A moment bootstrap for the infinite-U Hubbard model on the lattice of corner-sharing octahedra at n = 1/3

Spin-½ electrons move on an infinite three-dimensional lattice with sites A, B and C in each cell, and the operators c are projected so that no site is doubly occupied. Each cell's bonds, with the far end's cell offset in brackets, are A–B, A–C, B–C, A–B(1,0,0), A–C(1,0,0), B–A(0,1,0), B–C(0,1,0), C–A(0,0,1), C–B(0,0,1), A–C(1,0,−1), A–B(1,−1,0), B–C(0,1,−1). Each site has eight bonds.

  H = −Σ_bonds t T_ij,

with T_ij = Σ_σ (c†_iσ c_jσ + h.c.) and n_i = n_i↑ + n_i↓. Here t = 1. There are n = 1/3 electrons per site, or 1 per cell, and e is the ground-state energy per site. Which families of operators raise the lower bound on e most?

Bounds on e are rounded outwards (lower ones down, upper ones up). Gaps and percentages come from the rounded bounds.

For any operators O_a, the matrix ⟨O_a† O_b⟩ is positive semidefinite. The expectation values (moments) of a ground state averaged over the symmetries of H obey this. So the least energy of all symmetric moments that do, and that have the given density, is a lower bound, which a sum of squares certifies. Sites are named by position, so B100 is site B of cell (1,0,0). The equation of motion
  [c↑(A011), H] = −[c↑(B001) + c↑(C010) + c↑(B011) + c↑(C011) + c↑(B101) + c↑(C110) + c↑(B111) + c↑(C111)] + 0.5 n(A011) [c↑(B001) + c↑(C010) + c↑(B011) + c↑(C011) + c↑(B101) + c↑(C110) + c↑(B111) + c↑(C111)] − (S(A011)·σ [c(B001) + c(C010) + c(B011) + c(C011) + c(B101) + c(C110) + c(B111) + c(C111)])↑
suggests which O to try, with S_i the spin at i and σ the Pauli matrices.

Positive density matrices on single bonds, kept throughout, give e ≥ −2.6667. At that optimum the amplitudes g = ⟨c†_i↑ c_j↑⟩ around a site have Σg² = 8 × 0.1667² ≈ 0.222, above Pauli's limit ⟨n↑⟩(1 − ⟨n↑⟩) = 0.167 × 0.833 ≈ 0.139. Operators are taken from windows: those of radius 0 to 2, counted in bonds, around the sites A011 B101 C110 A111 B111 C111 hold 6, 30 and 84 sites. Taking as O every c_i and c†_i in the largest window gives −1.5979. That optimum has Σg² = 8 × 0.100² ≈ 0.080. The site is empty, spin up or spin down with probabilities 0.667, 0.1665 and 0.1665, and Cauchy–Schwarz limits Σg² to 0.667 × 0.1665 ≈ 0.111. With windows of radius 0, 1 and 2 this bound is −2.2223, −1.6887 and −1.5979.

Upper bounds come from trial states. Uncorrelated sites, filled at random, have energy 0. A Fermi sea with one fixed spin direction on each site (a net spin of 0.17 per site) gives e ≤ −1.1375. Separate rods holding 9/16 of the bonds, in matrix-product states of bond dimension 50, give e ≤ −0.9591. A gap is the distance from a lower bound to −1.1375, relative to the energy 1.1375 gained over the uncorrelated sites.

Each round now tries every remaining family and keeps the best. One-site operators fill the window of radius 1, and the others that of radius 0, which has 12 bonds. Here a pair i, j is a bond; a triple i, j, k is any three connected sites; l is two bonds from i; ñ_i = n_i − 2/3. Adjoints and all spin components are included. The 5-site ρ is the density matrix of the sites A011 B101 C110 A111 B111. Each entry is the rise of the rounded lower bound, in percent of the distance 0.4604 from −1.5979 to the upper bound, and 0 stands for anything under 0.05.
family | new moments at first | round 1 | round 2 | round 3 | round 4
{n_i, S_i, c†_i c_j} | 52 | 0 | 0.1 | 0 | 0
c_i c_j | 8 | 0 | 0.1 | 0 | 0
ñ_i c_j | 60 | 1.3 | 1.8 | 2.6 | kept
S_i c_j | 64 | 8.4 | kept | kept | kept
S_i S_j | 7 | 0 | 0 | 0 | 0
c†_i c_j c_k | 276 | 3.7 | 3.5 | kept | kept
c†_i c_l | 3 | 0 | 0 | 0 | 0
c_i c_l | 3 | 0 | 0 | 0 | 0
ñ_i c_l | 20 | 0 | 0.1 | 0.3 | 0.4
S_i c_l | 22 | 0.2 | 1.6 | 0.8 | 0.6
S_i S_l | 4 | 0 | 0 | 0 | 0
5-site ρ | 92 | 0 | 0.5 | 0.4 | 0.2
Once S_i c_j is in, the gain from S_i c_l grows from 0.2% to 1.6%.

In the ladder each row adds to those above it. The last columns are some uncertified means at one optimum. Sums and limits use their unrounded values.
added | moments | largest matrix | seconds for this solve alone | lower bound | gap | T_ij | S_i·S_j | Σg² | its Cauchy–Schwarz limit
bonds only | 4 | 2 | <0.1 | −2.6667 | 134% | 0.667 | 0.000 | 0.222 | 0.111
c_i | 38 | 84 | 0.1 | −1.5979 | 40% | 0.399 | −0.020 | 0.080 | 0.111
S_i c_j | 102 | 108 | 0.5 | −1.5592 | 37% | 0.390 | −0.007 | 0.076 | 0.111
c†_i c_j c_k | 363 | 228 | 8 | −1.5429 | 36% | 0.386 | −0.012 | 0.074 | 0.111
ñ_i c_j | 412 | 252 | 11 | −1.5309 | 35% | 0.383 | −0.013 | 0.073 | 0.111
S_i c_l | 428 | 258 | 11 | −1.5281 | 34% | 0.382 | −0.012 | 0.073 | 0.111
all the others at once | 535 | 264 | 14 | −1.5264 | 34% | 0.382 | −0.013 | 0.073 | 0.111

From the bound −1.5281 after round 4, leaving out c_i costs 0.6293; S_i c_j costs 0.0177; c†_i c_j c_k costs 0.0148; ñ_i c_j costs 0.0112; S_i c_l costs 0.0028.

Result: −1.5264 ≤ e ≤ −1.1375, a gap of 34%.